Weighted clusters for a compass-type model on the face-centred cubic lattice, K = (−1, −1)

Spins 1/2 with Pauli matrices σ = (X, Y, Z) sit on the infinite face-centred cubic lattice. Its 3D cell has one site (A), and A(1,0,0) is A shifted by (1,0,0) cells. Each cell's six bonds form two symmetry classes:
class 1, K₁ = −1: x-bonds A–A(1,0,0), A–A(0,1,0), A–A(0,0,1) (making a connected net)
class 2, K₂ = −1: y-bonds A–A(1,−1,0), A–A(1,0,1), A–A(0,1,1) (making sheets)
H = Σ K σᵞᵢσᵞⱼ counts each bond once. Here γ is the bond's own axis. Bound the ground-state energy per site, e.

Bounds are rounded outwards (lower ones down, upper ones up), and a tiny safety margin can shift even round values. Unless stated otherwise, gaps and percentages come from the printed numbers.

Let k₁, k₂ be the means of ⟨σᵞσᵞ⟩ over each class. Then e = −3k₁ − 3k₂. A site's half of its bonds splits by axis into anticommuting sums, with norms (3, 3) at A. Their squares add, so e ≥ −√(3² + 3²) ≥ −4.2427.

Any state bounds e from above. These repeat a unit along the given cell vectors, perhaps with commuting or disjoint gates on top, so that interval arithmetic can evaluate them on the infinite lattice.
optimized unit | repeated by | e ≤
one unentangled spin | (1,0,0) (0,1,0) (0,0,1) | −3 + 10⁻⁶
one spin with 6 commuting gates exp(−iθSᶻSᶻ), one a bond, in local axes | (1,0,0) (0,1,0) (0,0,1) | −3.1472
one 16-site cluster | (2,−2,0) (1,2,2) (0,1,−2) | −3.0619
one 16-site cluster joined by four 4-site gates | (2,−2,0) (1,2,2) (0,1,−2) | −3.1040

For Anderson's cluster bound, spread one cell's total couplings, −3 for k₁ and −3 for k₂, over the matching terms in a cluster, to make an operator W. Averaged over its symmetry copies, ⟨W⟩ = e in the ground state, so e ≥ λ for its lowest eigenvalue λ. The weights can be tuned, and other terms added with weights that cancel over equivalent places, since neither changes that average. These are six of 50 clusters tried with tuned weights, each the best trade-off of bound and simplicity in its size range, except III, picked as a weaker contrast:
I, A with four of its twelve neighbours: A, A(−1,1,0), A(−1,0,−1), A(0,1,0), A(0,0,−1)
II, a tetrahedron with three of its 24 neighbours: A, A(1,0,0), A(0,1,0), A(0,0,−1), A(−1,1,−1), A(−1,1,0), A(−1,0,−1)
III, A with six of its twelve neighbours: A, A(1,0,0), A(−1,0,0), A(0,1,0), A(0,−1,0), A(0,0,1), A(0,0,−1)
IV, a tetrahedron with five of its 24 neighbours: A, A(1,0,0), A(0,1,0), A(0,0,−1), A(−1,1,−1), A(−1,1,0), A(−1,0,−1), A(0,1,1), A(0,−1,−1)
V, a triangle with eight of its 22 neighbours: A, A(1,0,0), A(0,0,−1), A(0,1,0), A(1,−1,−1), A(1,−1,0), A(0,−1,−1), A(1,0,1), A(−1,0,−1), A(1,1,1), A(−1,1,−1)
VI, a tetrahedron with nine of its 24 neighbours: A, A(1,0,0), A(0,1,0), A(0,0,−1), A(1,1,1), A(1,−1,−1), A(−1,1,−1), A(1,−1,0), A(−1,1,0), A(1,0,1), A(−1,0,−1), A(0,1,1), A(0,−1,−1)

The table has certified lower bounds on e, with the number of free weights in brackets. The gap is from a row's best bound to the best trial state's energy, relative to that energy's magnitude, 3.1472.
cluster | sites | bonds by class | equal weights | tuned weights | added pair terms | added four-site terms | gap | seconds
I | 5 | 4+4 | −3.8400 | −3.7875 (3) | −3.6458 (9) | −3.6458 (24) | 16% | 0.1
II | 7 | 7+8 | −3.5917 | −3.5694 (7) | −3.5575 (24) | −3.5410 (168) | 13% | 1
III | 7 | 6+6 | −4.0001 | none free | none free | none free | 27% | 0.1
IV | 9 | 9+12 | −3.4973 | −3.4658 (10) | −3.4375 (45) | not run | 9.2% | 2
V | 11 | 11+16 | −3.4738 | −3.4093 (13) | −3.3904 (72) | not run | 7.7% | 30
VI | 13 | 15+21 | −3.4086 | −3.3619 (6) | −3.3436 (30) | not run | 6.2% | 47
On VI, tuned weights close 18% of the gap from −3.4086 and added pair terms 7.0%. The 5 sites of I beat the 7 of III by 0.3543.

Number the sites of VI from 1 to 13. Each row's terms share its weight evenly.
for | terms | equal weight | mean in a ground state of that W | tuned weight
k₁ | 1–2, 1–3, 1–4 | −0.6 | 0.411 | −1.4
k₁ | 2–8, 2–10, 3–9, 3–12, 4–11, 4–13 | −1.2 | 0.480 | −1.1
k₁ | 5–10, 5–12, 6–8, 6–13, 7–9, 7–11 | −1.2 | 0.536 | −0.5
k₂ | 1–8, 1–9, 1–10, 1–11, 1–12, 1–13 | −6/7 | 0.676 | −1.5
k₂ | 2–3, 2–4, 3–4 | −3/7 | 0.629 | −0.8
k₂ | 2–5, 2–6, 3–5, 3–7, 4–6, 4–7 | −6/7 | 0.622 | −0.7
k₂ | 8–10, 9–12, 11–13 | −3/7 | 0.653 | 0
k₂ | 8–13, 9–11, 10–12 | −3/7 | 0.656 | 0
Equal weights let k₁ be 0.411 on 1–2 but 0.536 on the equivalent 5–10. Tuning gives these two terms the weights −0.47 and −0.083, and both means become 0.483 in a mixture of the tuned W's lowest states. With these rounded weights, interval Cholesky factorization proves W ≥ −3.3624, so e ≥ −3.3624. The table's −3.3619 comes from a separate certificate, with the weights tuned to seven decimals.

That optimum still tells apart operators that the lattice makes equivalent. Added terms equalize the sets (a), (b) and (c) in turn, each the best of up to four tried, using nine of the 24 further free weights.
set | added terms | mean just before its turn | weight
(a) | X₁X₈, X₁X₁₀, X₁X₁₂, X₁X₉, X₁X₁₁, X₁X₁₃ | 0.414 | −1.02
(a) | X₂X₃, X₂X₄, X₃X₄ | 0.452 | 0.63
(a) | X₂X₅, X₃X₅, X₄X₆, X₂X₆, X₃X₇, X₄X₇ | 0.419 | −0.09
(a) | X₈X₁₀, X₉X₁₂, X₁₁X₁₃ | 0.446 | 0.21
(a) | X₉X₁₁, X₁₀X₁₂, X₈X₁₃ | 0.433 | 0.27
(b) | Y₃Y₆, Y₄Y₅, Y₂Y₇ | 0.629 | −0.1
(b) | Y₉Y₁₀, Y₉Y₁₃, Y₈Y₁₁, Y₁₁Y₁₂, Y₈Y₁₂, Y₁₀Y₁₃ | 0.654 | 0.1
(c) | Z₁Z₈, Z₁Z₁₀, Z₁Z₁₂, Z₁Z₉, Z₁Z₁₁, Z₁Z₁₃ | −0.090 | −0.69
(c) | Z₂Z₃, Z₂Z₄, Z₃Z₄ | −0.085 | 0.28
(c) | Z₂Z₅, Z₃Z₅, Z₄Z₆, Z₂Z₆, Z₃Z₇, Z₄Z₇ | −0.085 | −0.11
(c) | Z₈Z₁₀, Z₉Z₁₂, Z₁₁Z₁₃ | −0.070 | 0.22
(c) | Z₉Z₁₁, Z₁₀Z₁₂, Z₈Z₁₃ | −0.072 | 0.3
The eight earlier weights are now −2.07, −0.51, −0.42, −3.04, −0.31, −0.44, 0.35, 0.44. With this rounding, W ≥ −3.3477, so e ≥ −3.3477, a gain of 0.0147. With unrounded weights, the three steps bring 40%, 15% and 45% of the gain. The table's −3.3436 comes from a separate certificate, with all 30 free weights tuned to seven decimals.

The best lower bound is the table's entry for VI with added pair terms, whose certificate isn't printed. So −3.3436 ≤ e ≤ −3.1472, which is 0.1472 to 0.3436 below the unentangled state's −3. Diagonalizing 15 sites with periods (2,−1,2) (1,2,1) (1,−1,−2) gives an uncertified −3.2280.
uncertified mean | optimum of cluster VI | best trial state | difference × coefficient in e
k₁ | 0.4601 | 0.9435 | −1.4502
k₂ | 0.6545 | 0.1056 | 1.6467
The last column adds up to 0.1965, which differs from cluster VI's gap of 0.1964 owing to rounding.

Retuning cluster V, without added terms, at other values of K₂ gives these bounds, beside its uncertified means:
K₂ | e ≥ | k₁ | k₂
−1.75 | −5.4093 | 0.12 | 0.96
−1.5 | −4.6942 | 0.15 | 0.94
−1.25 | −4.0036 | 0.22 | 0.89
−0.75 | −3.1537 | 0.91 | 0.19
−0.5 | −3.0574 | 0.98 | 0.09
0 | −3.0001 | 1.00 | 0.00
Used as a trial state at another K₂, the original ground state has energy e + (3k₂)(K₂ + 1), which can't be below that row's bound. Since e ≤ −3.1472, K₂ = −0.5 gives k₂ ≥ (−3.0574 + 3.1472)/1.5 ≥ 0.059.